2 + 4 unequal charges on the sphere S² with the logarithmic repulsion −ln r

6 classical particles lie on the unit sphere in ℝ³: 2 of kind A with charge q = 1 and 4 of kind B with charge q = 3. A pair at chord distance r has the energy qq′ times −ln r. Enclose the lowest total energy E₀.

Bounds are rounded outwards (lower ones down, upper ones up). Unless stated otherwise, gaps come from the printed bounds.

With t = x·y = 1 − r²/2, two unit charges have f(t) = −½ ln(2 − 2t). The zonal polynomials of S² are P₁ = t, P₂ = (3t² − 1)/2, P₃ = (5t³ − 3t)/2, P₄ = (35t⁴ − 30t² + 3)/8, … By the addition theorem, Σ_ij z_i z_j P_k(t_ij) ≥ 0 for any weights z.

First take z = q. Then any h = Σ c_k P_k ≤ f with c₁, c₂, … ≥ 0 gives E₀ ≥ [196c₀ − 38h(1)]/2, as Σq = 14 and Σq² = 38. That is the Delsarte–Yudin problem for M = 98/19 ≈ 5.158 equal particles. If their low multipoles vanished, a particle's partners would have Σ t^j = M⟨t^j⟩ − 1, with the uniform average ⟨t^j⟩, that is −1, 0.7193, −1, … The best h of degree m touches f at the nodes t of their Gauss or Radau rule, with weights w, and proves 19 Σ w f. The table uses the unrounded t and w.
m | t (w) | f(t) | lower bound
1 | −0.241 (4.16) | −0.4543 | −35.90
2 | −1 (0.69), −0.089 (3.47) | −0.6931, −0.3892 | −34.740

A single h touches f at the same t for all pairs, whatever their charges. Instead give pairs of the kinds a and b their own h_ab = c_ab + Σ G_k[a, b] P_k ≤ f. If the matrices G_k are positive semidefinite, each multipole term T_k = ½ Σ_ij q_i q_j G_k[a_i, a_j] P_k(t_ij) is nonnegative, and E is a constant plus Σ_pairs qq′(f − h_ab) + Σ T_k. A certificate of degree 2, checked in interval arithmetic, is
h_AA = −0.28497 + 0.6136 P₁ + 0.1995 P₂
h_AB = −0.28675 + 0.5315 P₁ + 0.1251 P₂
h_BB = −0.31125 + 0.4604 P₁ + 0.0785 P₂
The G_k pass an exact positivity test, with determinants 9.2×10⁻⁶, 1.1×10⁻⁵. The constant is qq′c_ab for each pair, less ½q² Σ_k G_k[a, a] for each particle:
E₀ ≥ 1 × (−0.28497) + 24 × (−0.28675) + 54 × (−0.31125) − 1 × 0.8131 − 18 × 0.5389 = −34.48777.

Semidefinite programs give the best certificates. The middle columns are the dual optimum's nearest shell with at least 0.05 partners, as t (partners), and are uncertified.
degree | A around A | A around B | B around B | lower bound | seconds
1 | 0.065 (1) | −0.105 (2) | −0.306 (3) | −35.75 | 0.07
2 | 0.423 (1) | 0.149 (1.5) | −0.232 (2.74) | −34.4829 | 0.09
3 | 0.527 (0.74) | 0.143 (1.54) | −0.228 (2.71) | −34.4613 | 0.1
6 | 0.495 (0.51) | 0.159 (1.57) | −0.228 (2.66) | −34.4489 | 0.3
12 | 0.494 (0.51) | 0.159 (1.57) | −0.228 (2.66) | −34.4489 | 0.5

The best of 800 numerical descents (point group C2v) has its nearest pairs in these ranges (up to four in a row).
pairs | t (partners) | energy of all such pairs
A around A | 0.12 (1) | −0.2816
A around B | 0.25 (1), 0.05 (0.5), −0.99 (0.5) | −8.5170
B around B | −0.21 (2.5), −0.78 (0.5) | −25.5844
So −34.4489 ≤ E₀ ≤ −34.3830. Relative to the correlation energy (the 19.12 saved over random positions), the gap is 1.9% with a single h of degree 2, and with matrices 7.1% at degree 1, 0.52% at 2, 0.41% at 3, 0.34% at 6 and 0.34% at 12.

From unrounded values, the last gap comes from f − h on AB pairs (30%), T₅ (25%), T₄ (16%), f − h on BB pairs (9%) and other terms, each no larger (20% in all). In the degree-12 certificate, the top eigenvectors of G₁, G₂, …, times the charges, weight a B 2.58, 1.75, 0.5, −0.52 times as much as an A, against the charge ratio 3.